The saturation field of a spin-(½, 3/2) Heisenberg strip with two sites, three triangles and one pentagon per cell

Each cell n ∈ ℤ has spins aₙ and bₙ of lengths ½ and 3/2 (ħ = 1), and

H = H₀ − h Sᶻ_total, with H₀ = Σₙ [0.5 (aₙ·bₙ + aₙ·aₙ₊₁ + aₙ·bₙ₊₁ + bₙ·aₙ₊₁) + bₙ·bₙ₊₂].

Bracket h_sat, the least h at which the polarized state is a ground state.

Upper bounds are rounded up.

The polarized state has ⟨H₀⟩ = 3 × 0.5 × 3/4 + 0.5 × 1/4 + 9/4 = 3.5 per cell. A magnon (one spin lowered by a step) of momentum k costs an eigenvalue of h + T, where the Hermitian matrix T has

T_aa = −2.75 + 0.5 cos k, T_bb = −3.75 + 3 cos 2k, T_ab = √3 (0.25 + 0.5 cos k).

With u = cos k, det(h + T) = h² + 6u²h + 0.5uh − 9.5h + 3u³ − 17.25u² − 4.125u + 18.375. This is h(h − 3) at k = 0 and h² − 4h + 2.25 at k = π. Over all k, the largest root in h occurs at k ≈ 0.495π. Below it a magnon lowers the energy, so h_sat ≥ h₁ ≈ 6.79770.

For each spin let ν = s − Sᶻ and β = S⁺/√(2s). Then, summing the quadratic form over sites, H = const + β†(h + T)β + V, with

V = Σₙ [0.5 [ν(aₙ)ν(bₙ) + ν(aₙ)ν(aₙ₊₁) + ν(aₙ)ν(bₙ₊₁) + ν(bₙ)ν(aₙ₊₁)] + ν(bₙ)ν(bₙ₊₂) + (h − 3.75) ν(bₙ)(ν(bₙ) − 1)/3].

Every part is nonnegative at h₁, so h_sat = h₁ exactly.

For comparison, H is the sum of the translates of

K = (1/4) (a₂·b₂ + a₃·b₃ + b₁·a₂ + b₂·a₃) + (1/2) (a₂·a₃ + a₂·b₃) + b₁·b₃ − h[(1/2) (aᶻ₂ + aᶻ₃) + (1/3) (bᶻ₁ + bᶻ₂ + bᶻ₃)],

whose polarized state lies below all its states with 1, 2, 3 and 4 magnons beyond h ≈ 9.8114, 8.331, 6.889 and 5.430 respectively (no larger number needs more than the highest of these), so h_sat ≤ 9.812. Adding to K the best terms that cancel between translates gives 6.79771.

With coupling g on bₙ·bₙ₊₂, the cluster a₁…b₃ confirms each h₁ as h_sat to 0.00001:

g | h₁ | reached at
−1 | (4 + √7)/2 ≈ 3.3229 | k = π
0.25 | (4 + √7)/2 ≈ 3.3229 | k = π
0.5 | 3.9382 | k ≈ 0.466π
1.5 | 9.7770 | k ≈ 0.498π
2 | 12.7688 | k ≈ 0.499π
3 | 18.7617 | k ≈ 0.500π